A Delsarte–Yudin test of an eigenspace embedding of the point graph of a generalized quadrangle of order (2, 2) with all antipodes as a ground state of 1/(r² + 1) on S⁸

N = 30 classical particles lie on the unit sphere in ℝ⁹, and r is the chord between two. The energy E sums 1/(r² + 1) over all 435 pairs, and E₀ is its minimum. The candidate is the vertices of the point graph of a generalized quadrangle of order (2, 2), which is distance-regular with intersection array {6, 4; 1, 3}, projected on the eigenspace 1 of its adjacency matrix and normalized, together with their negatives.

Bounds are rounded outwards (lower ones down, upper ones up). Unlike other decimals, differences from a bound (also as percentages) use its printed value.

A vertex has 6, 8 others at graph distances 1, 2. The eigenvalue equation for the inner products t_i at distance i reads 6t₁ = 1, 1 + t₁ + 4t₂ = t₁, so they are 1/6, −1/4. Their squares sum to 5/3 over all vertices, which confirms the dimension 15/(5/3) = 9. The negatives repeat each count with the opposite sign.

With t = x·y = 1 − r²/2, a pair has f(t) = 1/(3 − 2t). The zonal polynomials of S⁸ are P₁ = t, P₂ = (9t² − 1)/8, P₃ = (11t³ − 3t)/8, P₄ = (143t⁴ − 66t² + 3)/80, … Decimals are calculated from unrounded values, and then rounded.
t | partners n | f | P₂ | P₃ | P₄
−1 | 1 | 1/5 | 1 | −1 | 1
−1/4 | 8 | 2/7 | −7/128 | 37/512 | −29/4096
−1/6 | 6 | 3/10 | −3/32 | 97/1728 | 331/20736
1/6 | 6 | 3/8 | −3/32 | −97/1728 | 331/20736
1/4 | 8 | 2/5 | −7/128 | −37/512 | −29/4096
So E/N = ½ Σ n f = 1363/280. The candidate's structure factors S_k = 1 + Σ n P_k are S₁ = 0, S₂ = 0, S₃ = 0, S₄ = 14365/6912, so it's a 3-design. Any configuration's S_k are sums of squares, and for h = Σ c_k P_k,
2E/N = 30c₀ − h(1) + Σ n (f − h) + Σ_(k≥1) c_k S_k.
A bound needs h ≤ f and c₁, c₂, … ≥ 0.

In an ideal 3-design, the 29 partners would have Σt = −1, Σt² = 7/3, Σt³ = −1. Gauss quadrature puts them at the roots of 15t² + 6t − 1, that is at −0.5266, 0.1266, with weights 7.15, 21.85. Let h touch f nearby. The divided differences of f at −1/2, −1/2, 1/7, 1/7 are
order 0: 1/4, 1/4, 7/19, 7/19
order 1: 1/8, 7/38, 98/361
order 2: 7/76, 49/361
order 3: 49/722
Newton's products expand as
t + 1/2 = 1/2 + P₁
(t + 1/2)² = 13/36 + P₁ + (8/9) P₂
(t + 1/2)²(t − 1/7) = 5/84 + (117/308) P₁ + (16/21) P₂ + (8/11) P₃
So h = 2273/6498 + (1929/7942) P₁ + (434/3249) P₂ + (196/3971) P₃. The slack f − h = (49/722)(t + 1/2)²(t − 1/7)²/(3/2 − t) is nonnegative on [−1, 1). Hence E₀/N ≥ (30c₀ − h(1))/2 = (30 × 2273/6498 − 280/361)/2, and
4.85918 ≤ E₀/N ≤ 4.86786.

These bounds differ by 0.00868, which is 3.6% of the 0.239 saved over random positions. Of the slack, 51.1% comes from t = −1, 17.3% from t = −1/4, 15.0% from t = −1/6, 0.4% from t = 1/6 and 16.2% from t = 1/4. The candidate is not a ground state: numerical descent reaches a verified E/N ≤ 4.86201, which is below the candidate's E/N by 0.00585, or 67% of the gap. So 4.85918 ≤ E₀/N ≤ 4.86201.

Lower degrees give 4.72 (degree 1, contacts at −0.034) and 4.827 (degree 2, contacts at −1, 0.048).